Sturm sequences for six atoms in a Kerr cavity with four excitations

A boson a and a spin 3 have H = Ua†²a² + δa†a + g(a†S⁻ + aS⁺), with a†a + Sᶻ = 1. Enclose the two lowest levels E₀ and E₁ for
  (a) U = 3, δ = −1, g = 1
  (b) U = 2, δ = 1, g = 2
  (c) U = 2, δ = −6, g = 1
  (d) U = 2, δ = −6, g = 3

Bounds are rounded outwards (lower ones down, upper ones up), and square roots are rounded up. Percentages come from the rounded numbers as printed, and are rounded up.

(a) In the states with k photons, for k = 0 to 4, H is tridiagonal, and the squared element from k to k + 1 is cₖ = g²(k + 1)(4 − k)(k + 3). The diagonal is d = (0, −1, 4, 15, 32), and c = (12, 24, 30, 24). With √c ≤ (3.5, 4.9, 5.5, 4.9), Gershgorin gives E₀ ≥ −9.4. Gaussian elimination writes H − E as a sum of squares, weighted by the pivots q₀ = d₀ − E and qₖ₊₁ = dₖ₊₁ − E − cₖ/qₖ. By Sylvester's law of inertia, as many are negative as there are levels below E. They are exact fractions, shown rounded:
E | pivots (rounded) | levels below E
−5.9 | 5.90, 2.87, 1.53, 1.24, 18.61 | 0
−5.8 | 5.80, 2.73, 1.01, −8.84, 40.51 | 1
0.5 | −0.50, 22.50, 2.43, 2.17, 20.45 | 1
0.6 | −0.60, 18.40, 2.10, 0.08, −252.13 | 2
So −5.9 < E₀ < −5.8 and 0.5 < E₁ < 0.6. E₁ − E₀ is 6.4 to within 1.6%.

(b) The diagonal is d = (0, 1, 6, 15, 28), and c = (48, 96, 120, 96). With √c ≤ (7, 9.8, 11, 9.8), Gershgorin gives E₀ ≥ −15.8.
E | pivots (rounded) | levels below E
−11.2 | 11.20, 7.91, 5.07, 2.53, 1.28 | 0
−11.1 | 11.10, 7.78, 4.75, 0.86, −72.91 | 1
−1.1 | 1.10, −41.54, 9.41, 3.35, 0.44 | 1
−1 | 1.00, −46.00, 9.09, 2.79, −5.36 | 2
So −11.2 < E₀ < −11.1 and −1.1 < E₁ < −1. E₁ − E₀ is 10.1 to within 1.0%.

(c) The diagonal is d = (0, −6, −8, −6, 0), and c = (12, 24, 30, 24). With √c ≤ (3.5, 4.9, 5.5, 4.9), Gershgorin gives E₀ ≥ −18.4.
E | pivots (rounded) | levels below E
−15 | 15.00, 8.20, 4.07, 1.63, 0.32 | 0
−14.9 | 14.90, 8.09, 3.94, 1.28, −3.91 | 1
−8.2 | 8.20, 0.74, −32.38, 3.13, 0.52 | 1
−8.1 | 8.10, 0.62, −38.70, 2.88, −0.25 | 2
So −15 < E₀ < −14.9 and −8.2 < E₁ < −8.1. E₁ − E₀ is 6.8 to within 1.5%.

(d) The diagonal is d = (0, −6, −8, −6, 0), and c = (108, 216, 270, 216). With √c ≤ (10.4, 14.7, 16.5, 14.7), Gershgorin gives E₀ ≥ −39.2.
E | pivots (rounded) | levels below E
−31.9 | 31.90, 22.51, 14.31, 7.03, 1.16 | 0
−31.8 | 31.80, 22.40, 14.16, 6.73, −0.29 | 1
−15.8 | 15.80, 2.96, −65.06, 13.95, 0.32 | 1
−15.7 | 15.70, 2.82, −68.87, 13.62, −0.16 | 2
So −31.9 < E₀ < −31.8 and −15.8 < E₁ < −15.7. E₁ − E₀ is 16.1 to within 0.7%.